From density inequalities to an energy bound: U⁶⁰⁺

U⁶⁰⁺ (germanium-like uranium) has 32 electrons and a fixed nucleus, with H = Σᵢ(−½∇ᵢ² − 92/rᵢ) + W (continuum, nonrelativistic, atomic units), where W sums 1/rᵢⱼ over 496 pairs. A state with density ρ has kinetic energy T ≥ K∫ρ^(5/3) with K = 2.235 (Lieb–Thirring, with Frank, Hundertmark, Jex and Nam's constant), and ⟨W⟩ ≥ D(ρ) − C∫ρ^(4/3) with C = 1.68 (Lieb–Oxford), where D is the Hartree energy. Use them to bound U⁶⁰⁺'s lowest energy E.

Bounds are rounded outwards (lower ones down, upper ones up). Gaps and percentages come from the printed numbers.

The Hartree–Fock determinant [Ar] 3d¹⁰ 4s² 4p² ³P gives E ≤ −22691. It has T = 22692 against K∫ρ^(5/3) = 16787, and a repulsion 294 below its Hartree energy against the allowance C∫ρ^(4/3) = 634 (ρ spherically averaged). So Lieb–Thirring gives away 5905, or 26% of T, and Lieb–Oxford 340.

Without W, Lieb–Thirring gives E ≥ −1.471 × 92² × 32^(1/3) ≥ −39529, where the exact shells give −92²(2/2 + 8/8 + 18/18 + 4/32) ≥ −26450. To keep W, use D(ρ) ≥ ∫Vρ − D(σ), which drops D(ρ − σ) ≥ 0. Here σ is a sum of Gaussians of charges q and radii a, with the potential V = Σq erf(r/a)/r. Then E ≥ 32μ − D(σ) + ∫min[Kρ^(5/3) − Cρ^(4/3) − (92/r − V + μ)ρ], minimized over ρ at each point. With (q, a) = (0.34, 0.0029), (2.3, 0.014), (7.4, 0.043), (21.7, 0.11) and μ = −220, E ≥ −34983. That is still 8533 below the bare shells.

Instead, apply Lieb–Thirring only to a share ε of T, just to tame the concave term, and keep the rest exact. As f(ρ) = εKρ^(5/3) − Cρ^(4/3) ≥ −C²ρ/(4εK), that costs about εT + 32C²/(4εK) = 22692ε + 10.1/ε, which suggests ε ≈ 0.021. The full bound is best at ε = 0.021, which leaves 32 electrons in h = −0.4895∇² − 92/r + V − C²/(0.084K), a shift of about 15.0. Then (q, a) = (1.3, 0.0094), (5.5, 0.038), (18, 0.11), (7.4, 0.24) gives D(σ) ≤ 3864.1 (the unrounded sum of self-energies near 71.7, 318, 1175, 91.0 and cross terms near 206, 239, 45.2, 960, 189, 569) and, per electron, the lower bounds 1s² −3878.1, 2s² −784.1, 2p⁶ −762.4, 3s² −295.5, 3p⁶ −285.5, 3d¹⁰ −267.4, 4s² −157.7, 4p² −153.2, so E ≥ −19498.6 − 3864.1 ≥ −23363.

A better line under f is a tangent to its convex envelope g, taken at the local value of σ: f(ρ) ≥ g(σ) + g′(σ)(ρ − σ). For ε = 0.028, g = f above ρ = (C/(2εK))³ = 2418, where the determinant has about 9.0 electrons. Now h = −0.486∇² − 92/r + V + g′(σ), with (q, a) = (0.15, 0.0048), (1.2, 0.011), (5.4, 0.039), (18.3, 0.11), (7.1, 0.25). The tables give its terms at a few radii (adding V's parts as rounded), and then its filled levels beside the unscreened ones.

r | σ | V | g′(σ)
0.01 | 91900 | 15 + 96 + 153 + 187 + 32 = 483 | 111
0.02 | 21000 | 7 + 59 + 144 + 186 + 32 = 428 | 17.6
0.05 | 5250 | 3 + 24 + 100 + 176 + 32 = 335 | −7.43
0.1 | 1170 | 1 + 12 + 54 + 147 + 30 = 244 | −11.3
0.2 | 134 | 0.7 + 6.0 + 27.0 + 90.6 + 26.3 = 150.6 | −11.3
0.5 | 1.49 | 0.3 + 2.4 + 10.8 + 36.6 + 14.1 = 64.2 | −11.3

subshell | electrons | −92²/(1.944n²) | determinant's orbital energy | level ≥
1s | 2 | −4354 | −3847 | −3814.8
2s | 2 | −1088 | −779 | −778.6
2p | 6 | −1088 | −758 | −760.1
3s | 2 | −484 | −287 | −292.7
3p | 6 | −484 | −277 | −283.5
3d | 10 | −484 | −259 | −266.5
4s | 2 | −272 | −145 | −154.7
4p | 2 | −272 | −141 | −150.6

With D(σ) ≤ 3826.7 (the unrounded sum of self-energies near 1.87, 52.2, 298, 1215, 80.4 and cross terms near 16.9, 23.3, 28.1, 4.81, 180, 224, 38.4, 955, 171, 537) and ∫[σg′(σ) − g(σ)] ≤ 137.3, E ≥ −19309.4 − 3826.7 − 137.3 ≥ −23274. Other shares, with σ refitted, give:

ε | constant shift: E ≥ | tangent: E ≥ | gain
0.007 | −24001 | −24001 | none
0.01 | −23637 | −23631 | 6
0.06 | −23998 | −23413 | 585
0.1 | −24990 | −23660 | 1330

Evaluating each step in the determinant splits the gap (uncertified):

step | constant, ε = 0.021 | tangent, ε = 0.028
Lieb–Oxford | 340.0 | 340.0
Lieb–Thirring on εT | 124.0 | 165.3
replacing f by a line | 199.2 | 69.5
D(ρ − σ) | 1.0 | 0.5
the rest (orbital relaxation, mesh and rounding) | 7.8 | 7.7

The pointwise, constant and tangent bounds miss the determinant by 54%, 3.0% and 2.6% of its energy. In the last, Lieb–Oxford causes 58% of the gap. The bound −23274 closes 84% of the bare shells' gap. Onsager's smearing, which needs no share of T, gives the best bound, E ≥ −22967. The pointwise, constant and tangent bounds took 0.4, 0.9 and 4 seconds, but the constant one started from the σ of Onsager's bound, which took 4.